Temple's inequality by Wick ordering in two dimensions

(a) A particle in two dimensions has H = −∇² + V with V = x²y²/5 + y⁴ + x² + y² (ħ²/2m = 1). E₀ is its lowest energy. Enclose E₀ from the mean and variance of H in a Gaussian.
(b) As in (a), with V = x²y² + y⁴ + x² + y².
(c) As in (a), with V = 4x²y² + y⁴ + x² + y².

Bounds are rounded outwards (lower ones down, upper ones up), and energy variances are rounded up. Gaps and percentages come from the rounded numbers as printed.

(a) The ground state is unchanged by every reversal of coordinates that keeps V; let E₁ be the next such level. With V₀ = x² + y²,
  V − V₀ = y⁴ + x²y²/5
V₀'s first such excited state is the one that grows as x² times its Gaussian, at 1 + 1 + 2 + 2 = 6, so E₁ ≥ 6 = ρ. If E₁ ≥ ρ, then (H − E₀)(H − ρ) ≥ 0, so a state of mean energy η < ρ and variance σ² gives Temple's bounds η − σ²/(ρ − η) ≤ E₀ ≤ η.

If a Gaussian φ² gives x the variance α, the Wick powers :x²: = x² − α, :x³: = x³ − 3αx and :x⁴: = x⁴ − 6αx² + 3α² are orthogonal, with ⟨(:xⁿ:)²⟩ = n!αⁿ. Mixed powers are their products. In them, the constant term of Hφ/φ is η and the rest gives σ².

Take φ = e^(−x²/2 − y²), with variances (1/2, 1/4). Then
  Hφ/φ = x²y²/5 + y⁴ − 3y² + 3
    = (1/5):x²y²: + :y⁴: + (1/20):x²: − (7/5):y²: + 197/80
  σ² = (1/5)²(1/16) + (3/32) + (1/20)²(1/2) + (7/5)²(1/8) ≤ 0.343
with 71% of that from :y²:. So η = 197/80 and E₀ ≥ 197/80 − 0.343/(6 − 197/80) > 2.365.

Take φ = e^(−x²/2 − 5y²/6), with variances (1/2, 3/10). Then
  Hφ/φ = x²y²/5 + y⁴ − 16y²/9 + 8/3
    = (1/5):x²y²: + :y⁴: + (3/50):x²: + (11/90):y²: + 73/30
  σ² = (1/5)²(9/100) + (243/1250) + (3/50)²(1/2) + (11/90)²(9/50) ≤ 0.203
with 96% of that from :y⁴:. So η = 73/30 and E₀ ≥ 73/30 − 0.203/(6 − 73/30) = 76283/32100 > 2.376.

So 2.376 ≤ E₀ ≤ 2.434, a gap of 2.4% of the zero-point energy. Numerically (uncertified) E₀ ≈ 2.4220. On the same scale the lower bounds 2.365 and 2.376 miss it by 2.4% and 1.9%, and the upper bounds 2.463 and 2.434 by 1.7% and 0.50%.

(b) With V₀ = x² + y²,
  V − V₀ = y⁴ + x²y²
V₀'s first such excited state is the one that grows as x² times its Gaussian, at 1 + 1 + 2 + 2 = 6, so E₁ ≥ 6 = ρ.

Take φ = e^(−x²/2 − y²), with variances (1/2, 1/4). Then
  Hφ/φ = x²y² + y⁴ − 3y² + 3
    = :x²y²: + :y⁴: + (1/4):x²: − :y²: + 41/16
  σ² = (1/16) + (3/32) + (1/4)²(1/2) + (1/8) ≤ 0.313
with 40% of that from :y²:. So η = 41/16 and E₀ ≥ 41/16 − 0.313/(6 − 41/16) > 2.471.

Take φ = e^(−5x²/8 − 7y²/8), with variances (2/5, 2/7). Then
  Hφ/φ = x²y² + y⁴ − 9x²/16 − 33y²/16 + 3
    = :x²y²: + :y⁴: − (31/112):x²: + (29/560):y²: + 1247/490
  σ² = (64/1225) + (384/2401) + (31/112)²(8/25) + (29/560)²(8/49) ≤ 0.238
with 67% of that from :y⁴:. So η = 1247/490 and E₀ ≥ 1247/490 − 0.238/(6 − 1247/490) > 2.476.

So 2.476 ≤ E₀ ≤ 2.545, a gap of 2.7% of the zero-point energy. Numerically (uncertified) E₀ ≈ 2.5266. On the same scale the lower bounds 2.471 and 2.476 miss it by 2.2% and 2.0%, and the upper bounds 2.563 and 2.545 by 1.4% and 0.73%.

(c) With V₀ = x² + y²,
  V − V₀ = y⁴ + 4x²y²
V₀'s first such excited state is the one that grows as x² times its Gaussian, at 1 + 1 + 2 + 2 = 6, so E₁ ≥ 6 = ρ.

Take φ = e^(−x² − y²), with variances (1/4, 1/4). Then
  Hφ/φ = 4x²y² + y⁴ − 3x² − 3y² + 4
    = 4:x²y²: + :y⁴: − 2:x²: − (1/2):y²: + 47/16
  σ² = 4²(1/64) + (3/32) + 2²(1/8) + (1/2)²(1/8) ≤ 0.875
with 57% of that from :x²:. So η = 47/16 and E₀ ≥ 47/16 − 0.875/(6 − 47/16) = 297/112 > 2.651.

Take φ = e^(−3x²/4 − y²), with variances (1/3, 1/4). Then
  Hφ/φ = 4x²y² + y⁴ − 5x²/4 − 3y² + 7/2
    = 4:x²y²: + :y⁴: − (1/4):x²: − (1/6):y²: + 137/48
  σ² = 4²(1/36) + (3/32) + (1/4)²(2/9) + (1/6)²(1/8) ≤ 0.556
with 80% of that from :x²y²:. So η = 137/48 and E₀ ≥ 137/48 − 0.556/(6 − 137/48) > 2.677.

So 2.677 ≤ E₀ ≤ 2.855, a gap of 6.3% of the zero-point energy. Numerically (uncertified) E₀ ≈ 2.8182. On the same scale the lower bounds 2.651 and 2.677 miss it by 5.9% and 5.0%, and the upper bounds 2.938 and 2.855 by 4.3% and 1.3%.